Anticommuting sets for a cluster–Ising model on an open ladder of three rungs

Each site has a spin ½ with Pauli matrices X, Y, Z, and a string is a product of these. Enclose the lowest eigenvalue E₀ of
  (a) H = −3X₁Z₂Z₃ − 3Z₁X₂Z₄ − Z₁X₃Z₄Z₅ − Z₂Z₃X₄Z₆ − 3Z₃X₅Z₆ − 3Z₄Z₅X₆ + Z₁Z₂ + 2Z₁Z₃ + 2Z₂Z₄ + 2Z₃Z₄ + 2Z₃Z₅ + 2Z₄Z₆ + Z₅Z₆
  (b) H = −X₁Z₂Z₃ − Z₁X₂Z₄ − Z₁X₃Z₄Z₅ − Z₂Z₃X₄Z₆ − Z₃X₅Z₆ − Z₄Z₅X₆ − 2Y₁Y₂ − Y₁Y₃ − Y₂Y₄ − 2Y₃Y₄ − Y₃Y₅ − Y₄Y₆ − 2Y₅Y₆

Bounds are rounded outwards (lower ones down, upper ones up). Percentages come from the rounded numbers as printed.

(a) Giving each term its own lowest eigenvalue, E₀ ≥ −26. These terms anticommute:
  X₁Z₂Z₃ with Z₁Z₂, Z₁Z₃
  Z₁X₂Z₄ with Z₁Z₂, Z₂Z₄
  Z₁X₃Z₄Z₅ with Z₁Z₃, Z₃Z₄, Z₃Z₅
  Z₂Z₃X₄Z₆ with Z₂Z₄, Z₃Z₄, Z₄Z₆
  Z₃X₅Z₆ with Z₃Z₅, Z₅Z₆
  Z₄Z₅X₆ with Z₄Z₆, Z₅Z₆
A sum Σ aP of mutually anticommuting strings squares to Σ a², so it is at least −√(Σ a²). Splitting the terms into such groups,
  2Z₁Z₃ − 3X₁Z₂Z₃ ≥ −√(4 + 9) = −√13
  −3Z₁X₂Z₄ + 2Z₂Z₄ ≥ −√(9 + 4) = −√13
  2Z₃Z₄ − Z₂Z₃X₄Z₆ ≥ −√(4 + 1) = −√5
  2Z₃Z₅ − Z₁X₃Z₄Z₅ ≥ −√(4 + 1) = −√5
  −3Z₄Z₅X₆ + 2Z₄Z₆ ≥ −√(9 + 4) = −√13
  −3Z₃X₅Z₆ + Z₅Z₆ ≥ −√(9 + 1) = −√10
  Z₁Z₂ ≥ −1
and E₀ ≥ −1 − 2√5 − √10 − 3√13 ≥ −19.4511.

Putting a = ⟨P⟩ gives Σ⟨P⟩² ≤ 1 on any such set. These inequalities can be added with weights, even where the sets overlap. The weighted sets
  1 × {X₁Z₂Z₃, Z₁Z₂}
  4 × {X₁Z₂Z₃, Z₁Z₃}
  1 × {Z₁X₂Z₄, Z₁Z₂}
  4 × {Z₁X₂Z₄, Z₂Z₄}
  2 × {Z₁X₃Z₄Z₅, Z₃Z₄}
  2 × {Z₂Z₃X₄Z₆, Z₃Z₄}
  4 × {Z₄Z₅X₆, Z₄Z₆}
  4 × {Z₃X₅Z₆, Z₃Z₅}
  1 × {Z₄Z₅X₆, Z₅Z₆}
  1 × {Z₃X₅Z₆, Z₅Z₆}
add up to 5⟨X₁Z₂Z₃⟩² + 5⟨Z₁X₂Z₄⟩² + 2⟨Z₁X₃Z₄Z₅⟩² + 2⟨Z₂Z₃X₄Z₆⟩² + 5⟨Z₃X₅Z₆⟩² + 5⟨Z₄Z₅X₆⟩² + 2⟨Z₁Z₂⟩² + 4⟨Z₁Z₃⟩² + 4⟨Z₂Z₄⟩² + 4⟨Z₃Z₄⟩² + 4⟨Z₃Z₅⟩² + 4⟨Z₄Z₆⟩² + 2⟨Z₅Z₆⟩² ≤ 24. By Cauchy–Schwarz, with each squared coupling divided by its coefficient in that sum,
  ⟨H⟩² ≤ 24·(9/5 + 9/5 + 1/2 + 1/2 + 9/5 + 9/5 + 1/2 + 4/4 + 4/4 + 4/4 + 4/4 + 4/4 + 1/2) = 1704/5,
so E₀ ≥ −18.4608.

For an upper bound, take these blocks side by side (unnormalized, with Z = 1 on ↑):
  2|↑↑↓⟩ + 5|↑↓↓⟩ − |↓↑↓⟩ + 2|↓↓↓⟩ on sites 1, 2 and 3, with ⟨Z₂⟩ = ⟨Z₁Z₃⟩ = −12/17, ⟨Z₃⟩ = −1, ⟨Z₁X₂⟩ = ⟨Z₂Z₃⟩ = ⟨X₁Z₂Z₃⟩ = 12/17, ⟨Z₁Z₂⟩ = −9/17, ⟨Z₁X₃⟩ = 0
  2|↑↑↑⟩ + 5|↑↑↓⟩ − |↑↓↑⟩ + 2|↑↓↓⟩ on sites 4, 5 and 6, with ⟨Z₄⟩ = 1, ⟨Z₅⟩ = ⟨Z₄Z₅⟩ = ⟨Z₄Z₅X₆⟩ = 12/17, ⟨X₄Z₆⟩ = 0, ⟨Z₄Z₆⟩ = ⟨X₅Z₆⟩ = −12/17, ⟨Z₅Z₆⟩ = −9/17
A term's mean is the product of its parts' means in the blocks. This gives ⟨H⟩ = −3·(12/17) − 3·(12/17) − 3·(−1)·(−12/17) − 3·(12/17) − 9/17 + 2·(−12/17) + 2·(−12/17) + 2·(−1) + 2·(−1)·(12/17) + 2·(−12/17) − 9/17 = −292/17 ≤ −17.1764.

Hence −18.4608 ≤ E₀ ≤ −17.1764, a gap of 7.5% of the trial energy's depth below the spectrum's mean (at 0). Numerically (uncertified) E₀ ≈ −17.6194, so the lower bound has 66% of the slack. In the numerical ground state the sets have Σ⟨P⟩² ≈ 0.80, 0.98, 0.80, 0.98, 0.91, 0.91, 0.98, 0.98, 0.80, 0.80. Equality in the bound would need, among other things, ⟨Z₁X₃Z₄Z₅⟩ ≈ 0.65, ⟨Z₂Z₃X₄Z₆⟩ ≈ 0.65 and ⟨Z₁Z₂⟩ ≈ −0.65, where that state has 0.39, 0.39 and −0.43.

(b) Term by term, E₀ ≥ −16. These terms anticommute:
  X₁Z₂Z₃ with Y₂Y₄, Y₃Y₄, Y₃Y₅
  Z₁X₂Z₄ with Y₁Y₃, Y₃Y₄, Y₄Y₆
  Z₁X₃Z₄Z₅ with Y₁Y₂, Y₂Y₄, Y₄Y₆, Y₅Y₆
  Z₂Z₃X₄Z₆ with Y₁Y₂, Y₁Y₃, Y₃Y₅, Y₅Y₆
  Z₃X₅Z₆ with Y₁Y₃, Y₃Y₄, Y₄Y₆
  Z₄Z₅X₆ with Y₂Y₄, Y₃Y₄, Y₃Y₅
Grouping the terms,
  −2Y₁Y₂ − Z₁X₃Z₄Z₅ ≥ −√(4 + 1) = −√5
  −X₁Z₂Z₃ − Y₂Y₄ ≥ −√(1 + 1) = −√2
  −Z₁X₂Z₄ − 2Y₃Y₄ ≥ −√(1 + 4) = −√5
  −Y₃Y₅ − Z₄Z₅X₆ ≥ −√(1 + 1) = −√2
  −Z₂Z₃X₄Z₆ − 2Y₅Y₆ ≥ −√(1 + 4) = −√5
  −Z₃X₅Z₆ − Y₄Y₆ ≥ −√(1 + 1) = −√2
  −Y₁Y₃ ≥ −1
and E₀ ≥ −1 − 3√2 − 3√5 ≥ −11.9509.

The weighted sets
  2 × {Z₁X₂Z₄, Y₁Y₃}
  1 × {X₁Z₂Z₃, Y₂Y₄}
  2 × {X₁Z₂Z₃, Y₃Y₄}
  1 × {Z₁X₂Z₄, Y₃Y₄}
  4 × {Z₁X₃Z₄Z₅, Y₁Y₂}
  1 × {Z₄Z₅X₆, Y₂Y₄}
  2 × {Z₄Z₅X₆, Y₃Y₅}
  1 × {Z₃X₅Z₆, Y₃Y₄}
  2 × {Z₃X₅Z₆, Y₄Y₆}
  4 × {Z₂Z₃X₄Z₆, Y₅Y₆}
add up to 3⟨X₁Z₂Z₃⟩² + 3⟨Z₁X₂Z₄⟩² + 4⟨Z₁X₃Z₄Z₅⟩² + 4⟨Z₂Z₃X₄Z₆⟩² + 3⟨Z₃X₅Z₆⟩² + 3⟨Z₄Z₅X₆⟩² + 4⟨Y₁Y₂⟩² + 2⟨Y₁Y₃⟩² + 2⟨Y₂Y₄⟩² + 4⟨Y₃Y₄⟩² + 2⟨Y₃Y₅⟩² + 2⟨Y₄Y₆⟩² + 4⟨Y₅Y₆⟩² ≤ 20. By Cauchy–Schwarz,
  ⟨H⟩² ≤ 20·(1/3 + 1/3 + 1/4 + 1/4 + 1/3 + 1/3 + 4/4 + 1/2 + 1/2 + 4/4 + 1/2 + 1/2 + 4/4) = 410/3,
so E₀ ≥ −11.6905.

For an upper bound, start from the uniform mixture with Y₁Y₂ = Y₂Y₄ = Y₃Y₄ = Y₄Y₆ = Y₅Y₆ = 1. With c = cos θ and s = sin θ, U = exp(iθG/2) has U†PU = cP + i·sPG if P anticommutes with G. Apply U in turn for
  G = Z₁X₂X₄Y₆, c₁ = 24/25, s₁ = −7/25
  G = Y₂X₄Z₅X₆, c₂ = 24/25, s₂ = −7/25
  G = X₁X₂Z₃Y₄, c₃ = 24/25, s₃ = −7/25
  G = Z₃Y₄X₅X₆, c₄ = 24/25, s₄ = −7/25
Only products of the fixed strings have nonzero means in the starting state, so ⟨X₁Z₂Z₃⟩ = −c₂s₃ = 168/625, ⟨Z₁X₂Z₄⟩ = −s₁c₄ = 168/625, ⟨Z₁X₃Z₄Z₅⟩ = ⟨Z₂Z₃X₄Z₆⟩ = 0, ⟨Z₃X₅Z₆⟩ = −c₁s₄ = 168/625, ⟨Z₄Z₅X₆⟩ = −s₂c₃ = 168/625, ⟨Y₁Y₂⟩ = ⟨Y₅Y₆⟩ = 1, ⟨Y₁Y₃⟩ = ⟨Y₄Y₆⟩ = c₁c₄ = 576/625, ⟨Y₂Y₄⟩ = ⟨Y₃Y₅⟩ = c₂c₃ = 576/625, ⟨Y₃Y₄⟩ = c₁c₂c₃c₄ + s₁s₂s₃s₄ = 334177/390625. This gives ⟨H⟩ = −168/625 − 168/625 − 168/625 − 168/625 − 2 − 576/625 − 576/625 − 2·(334177/390625) − 576/625 − 576/625 − 2 ≤ −10.4725.

Hence −11.6905 ≤ E₀ ≤ −10.4725, a gap of 12% of the trial energy's depth below the spectrum's mean (at 0). Numerically E₀ ≈ −11.0975, so the upper bound has 51% of the slack. In the ground state the sets have Σ⟨P⟩² ≈ 0.98, 0.98, 0.85, 0.85, 0.98, 0.98, 0.98, 0.85, 0.98, 0.98. Equality in the bound would need, among other things, ⟨Z₁X₃Z₄Z₅⟩ ≈ 0.43, ⟨Z₂Z₃X₄Z₆⟩ ≈ 0.43 and ⟨Y₃Y₄⟩ ≈ 0.86, where that state has 0.11, 0.11 and 0.80.